The equation of state of the t–Jz model on a branched chain with three sites per cell

Spin-½ electrons move on an infinite one-dimensional lattice with sites A, B and C in each cell, and the operators c are projected so that no site is doubly occupied. Each cell's bonds, with the far end's cell offset in brackets, are of two types:
  α: A–C, B–C
  β: C–C(1)
Coordination numbers are 1 for A and B, and 4 for C.

  H = Σ_bonds [−t T_ij + Jz(Sᶻ_i Sᶻ_j − (1/4) n_i n_j)],

with T_ij = Σ_σ (c†_iσ c_jσ + h.c.), n_i = n_i↑ + n_i↓ and S_i the spin at i. Here t = 1 and Jz = 0.4. Let e(n) be the ground-state energy per site at n electrons per site. What do bounds on it prove about the chemical potential, the charge gap at n = 2/3 and phase separation?

Bounds are rounded outwards (lower ones down, upper ones up), the lines' intercepts down and trial values Φ up. Percentages come from the printed numbers.

Lower bounds come from Anderson's argument. In a symmetry-averaged state equivalent terms have equal means, so one cell of H − μ Σ n_i has the same mean as any cluster operator h with the same total coefficient for each type of term. That mean is at least the lowest level of h over all particle numbers. The equivalent sites are A ~ B. The coefficients are optimized on the sites C0 A1 B1 C1 C2, and then on A0 B0 C0 A1 B1 C1 A2 B2 C2 C3, there with T_ij and S_i·S_j allowed on further pairs, in 27 s a point. Sites are named by position, so B1 is site B of cell 1. Upper bounds are from matrix-product states of bond dimension up to 56. The gap between the two is given relative to the energy that the upper bound gains over uncorrelated sites, filled at random.

At n = 2/3, with sites numbered from 1 as listed, the coefficients on five sites, at μ = 0.3, round to
  h = −2(T_24 + T_34)/2 − (T_14 + T_45)/2 + 0.8(Sᶻ_2 Sᶻ_4 + Sᶻ_3 Sᶻ_4)/2 + 0.4(Sᶻ_1 Sᶻ_4 + Sᶻ_4 Sᶻ_5)/2 − 0.2(n_2 n_4 + n_3 n_4)/2 − 0.1(n_1 n_4 + n_4 n_5)/2 − 0.6(n_2 + n_3)/2 − 0.07(n_1 + n_5)/2 − 0.23 n_4.
With 0, 1, 2, … electrons the lowest levels are about 0.00, −1.82, −2.384, −2.404, −2.404, −1.50. The proved minimum gives e ≥ [−2.4038 + 0.3 × 2]/3 ≥ −0.6013.

The table's other lower bounds, including all those on 10 sites, come from separate certificates that are not shown. Unless stated otherwise, what follows uses the better lower bound in each row. Each certificate holds at every density, as a line of slope μ below e(n).
n | lower bound, 5 sites | lower bound, 10 sites | upper bound | uncorrelated sites | gap | the better bound's line
1/9 | −0.3036 | −0.2888 | −0.2770 | −0.0012 | 4.3% | −0.0627 − 2.035n
1/6 | −0.4186 | −0.3948 | −0.3781 | −0.0028 | 4.4% | −0.1042 − 1.744n
1/3 | −0.6141 | −0.5592 | −0.5529 | −0.0111 | 1.2% | −0.4142 − 0.435n
1/2 | −0.6376 | −0.5881 | −0.5813 | −0.0250 | 1.2% | −0.5581 − 0.06n
2/3 | −0.6013 | −0.5863 | −0.5826 | −0.0444 | 0.69% | −0.6377 + 0.077n
7/9 | −0.5445 | −0.5161 | −0.5008 | −0.0605 | 3.5% | −1.0746 + 0.718n
5/6 | −0.4938 | −0.4702 | −0.4490 | −0.0694 | 5.6% | −1.4286 + 1.15n
Exactly, e(0) = 0.

Since e is convex, its slopes on either side of n lie between those of any chords to a lower and a higher density. The best chords give:
  n = 1/9: μ ≥ (−0.2888 − 0)/(1/9) ≥ −2.60 and μ ≤ (−0.3781 + 0.2888)/(1/18) ≤ −1.60
  n = 1/6: μ ≥ (−0.3948 + 0.2770)/(1/18) ≥ −2.13 and μ ≤ (−0.5529 + 0.3948)/(1/6) ≤ −0.94
  n = 1/3: μ ≥ (−0.5592 + 0.3781)/(1/6) ≥ −1.09 and μ ≤ (−0.5813 + 0.5592)/(1/6) ≤ −0.13
  n = 1/2: μ ≥ (−0.5881 + 0.5529)/(1/6) ≥ −0.22 and μ ≤ (−0.5826 + 0.5881)/(1/6) ≤ 0.04
  n = 2/3: μ ≥ (−0.5863 + 0.5813)/(1/6) ≥ −0.03 and μ ≤ (−0.5008 + 0.5863)/(1/9) ≤ 0.77
  n = 7/9: μ ≥ (−0.5161 + 0.5826)/(1/9) ≥ 0.59 and μ ≤ (−0.4490 + 0.5161)/(1/18) ≤ 1.21
  n = 5/6: μ ≥ (−0.4702 + 0.5826)/(1/6) ≥ 0.67
The charge gap at n = 2/3, the jump of the slope, is at most 0.77 + 0.03 = 0.8. Chords cannot show that it is positive.

If two densities coexist, e is linear between them. That rules out these pairs, and any that enclose them:
  0 and 1/6: mixed with weights 1/3 and 2/3, they have energy at least −0.2632, but e(1/9) ≤ −0.2770;
  1/9 and 1/3: mixed with weights 3/4 and 1/4, they have energy at least −0.3564, but e(1/6) ≤ −0.3781;
  1/6 and 1/2: mixed with weights 1/2 and 1/2, they have energy at least −0.4915, but e(1/3) ≤ −0.5529;
  1/3 and 2/3: mixed with weights 1/2 and 1/2, they have energy at least −0.5728, but e(1/2) ≤ −0.5813;
  1/2 and 7/9: mixed with weights 2/5 and 3/5, they have energy at least −0.5449, but e(2/3) ≤ −0.5826.

At a given μ the density minimizes e − μn. A line a + sn and a trial value Φ of e − μn then require a + (s − μ)n ≤ Φ.
  At μ = −1.4 the state with n = 1/6 reaches −0.1447, so n ≥ (−0.1447 + 0.0627)/(−2.035 + 1.4) ≥ 0.12 and n ≤ (−0.1447 + 0.4142)/(−0.435 + 1.4) ≤ 0.28.
  At μ = −0.8 the state with n = 1/3 reaches −0.2862, so n ≥ (−0.2862 + 0.1042)/(−1.744 + 0.8) ≥ 0.19 and n ≤ (−0.2862 + 0.4142)/(−0.435 + 0.8) ≤ 0.36.
  At μ = −0.1 the state with n = 1/2 reaches −0.5313, so n ≥ (−0.5313 + 0.4142)/(−0.435 + 0.1) ≥ 0.34 and n ≤ (−0.5313 + 0.6377)/(0.077 + 0.1) ≤ 0.61.
  At μ = 0.5 the state with n = 2/3 reaches −0.9159, so n ≥ (−0.9159 + 0.6377)/(0.077 − 0.5) ≥ 0.65 and n ≤ (−0.9159 + 1.0746)/(0.718 − 0.5) ≤ 0.73.